Temple's bound with a proved gap for a 10-site piece of the triangular lattice in the Hubbard model

The sites, with one orbital each, lie on a triangular grid:

   1   2       3
 4   5   6   7   8
       9          10

The 14 nearest-neighbour bonds are 1–2, 4–5–6–7–8, 1–4, 1–5, 2–5, 2–6, 3–7, 3–8, 5–9, 6–9 and 8–10. The Hamiltonian is H = −t Σ hᵢⱼ + U Σ nᵢ↑nᵢ↓, where hᵢⱼ = Σσ (c†ᵢσ cⱼσ + h.c.) hops along a bond. Here t = −1 and U = 0.5, so energies are in units of |t|.

With eight electrons and total spin 0, this finite lattice model has 13,860 multiplets, with energies E₀ ≤ E₁ ≤ …. We bound E₀ from both sides, using only products of the Hamiltonian with vectors.

Bounds are rounded outwards: lower ones (including Temple's ρ) down, and upper ones (the mean energies) up. Differences and percentages come from the printed numbers.

Temple's inequality says that a state with mean energy m and variance σ² gives E₀ ≥ m − σ²/(ρ − m), provided that m < ρ ≤ E₁. It follows from ⟨(H − E₀)(H − ρ)⟩ ≥ 0. A Ritz value for E₁ is an upper bound, so it can't serve as ρ. But the repulsion is positive, so no level Eⱼ falls as U grows, and at U = 0 all are known. The one-electron levels are −2.0170, −1.7120, −1.4312, −1.2114, −0.6356, 0.1075, 0.3144, 1.0562, 2.2310 and 3.2981. Listing their occupations from the lowest up, the free singlets begin:

level | occupations | energy
E₀ | 2222 | −12.7432
E₁ | 22211 | −12.1674
E₂ | 22121 | −11.9476
E₃ | 21221 | −11.6668
E₄ | 22202 | −11.5916
E₅ | 222101 | −11.4243

The free E₁ gives ρ = −12.168, but at U = 0.5 the best trial state has m = −11.909466, which is above it. So start from E₅ ≥ −11.425 and raise U in steps, with the start and the steps planned from the numerical low spectrum up to the final U. Eⱼ ≥ x means that at most j levels lie below x, so finding i of them in a window under x leaves at most j − i below the window, there and at all larger U. Residuals verify each value to 10⁻⁴ (0.3 s in all, without the planning).

U | known | eigenvalues found below that | conclusion
0.05 | E₅ ≥ −11.425 | −11.5036, −11.5830 | E₃ ≥ −11.584
0.2 | E₃ ≥ −11.584 | −11.6076 | E₂ ≥ −11.608
0.3 | E₂ ≥ −11.608 | −11.6633 | E₁ ≥ −11.664

So ρ = −11.664 is valid at U = 0.5, whereas such a chain from E₂ or E₃ is estimated to end near −12.00 or −11.75. The trial states are Lanczos vectors grown from the free ground singlet, which has Σ⟨nᵢ↑nᵢ↓⟩ = 0.318 + 0.112 + 0.096 + 0.089 + 0.390 + 0.178 + 0.133 + 0.297 + 0.082 + 0.063 = 1.758, and so m ≈ −12.7432 + 0.5×1.758. The tridiagonal matrix begins with −11.87, −6.35, −5.42, −4.39, −1.18 on its diagonal and 0.44, 2.52, 2.93, 4.13 beside it. Lehmann's bound is Temple's for the vector of the same Krylov space that makes it highest. Widths are shares of the 0.0455 that m gains in all.

Lanczos steps | m ≥ E₀ | σ² | ρ − m | Temple | width | Lehmann | width
0 | −11.864 | 0.190 | 0.200 | −12.82 | 2101% | −12.82 | 2101%
1 | −11.898 | 0.0391 | 0.234 | −12.07 | 378% | −12.04 | 312%
2 | −11.906 | 0.0117 | 0.242 | −11.955 | 108% | −11.942 | 79%
3 | −11.908 | 0.00565 | 0.244 | −11.932 | 53% | −11.922 | 31%
4 | −11.90886 | 0.00241 | 0.24486 | −11.9188 | 22% | −11.9145 | 12%
6 | −11.9093 | 0.000502 | 0.2453 | −11.9114 | 4.6% | −11.9105 | 2.6%
8 | −11.909438 | 0.000131 | 0.245438 | −11.90998 | 1.2% | −11.90970 | 0.58%
10 | −11.909460 | 0.000033 | 0.245460 | −11.90960 | 0.31% | −11.909527 | 0.15%
12 | −11.909466 | 0.0000090 | 0.245466 | −11.909503 | 0.081% | −11.909483 | 0.037%

Taking E₀ ≈ −11.909466, after one step the upper bound is off by 0.011 and Temple's by 0.16. The inequality allows the admixed states to sit at ρ, 0.245 above E₀, while their typical excitation energy σ²/(m − E₀) is 0.0391/0.011 ≈ 3.6. The numerical E₁ ≈ −11.350 in place of ρ would narrow Temple's last bracket by a factor of 2.28. Temple's last bound is −11.909503, and Lehmann's best gives −11.909483 ≤ E₀ ≤ −11.909466. This singlet is nondegenerate, with the next at least 0.245466 higher.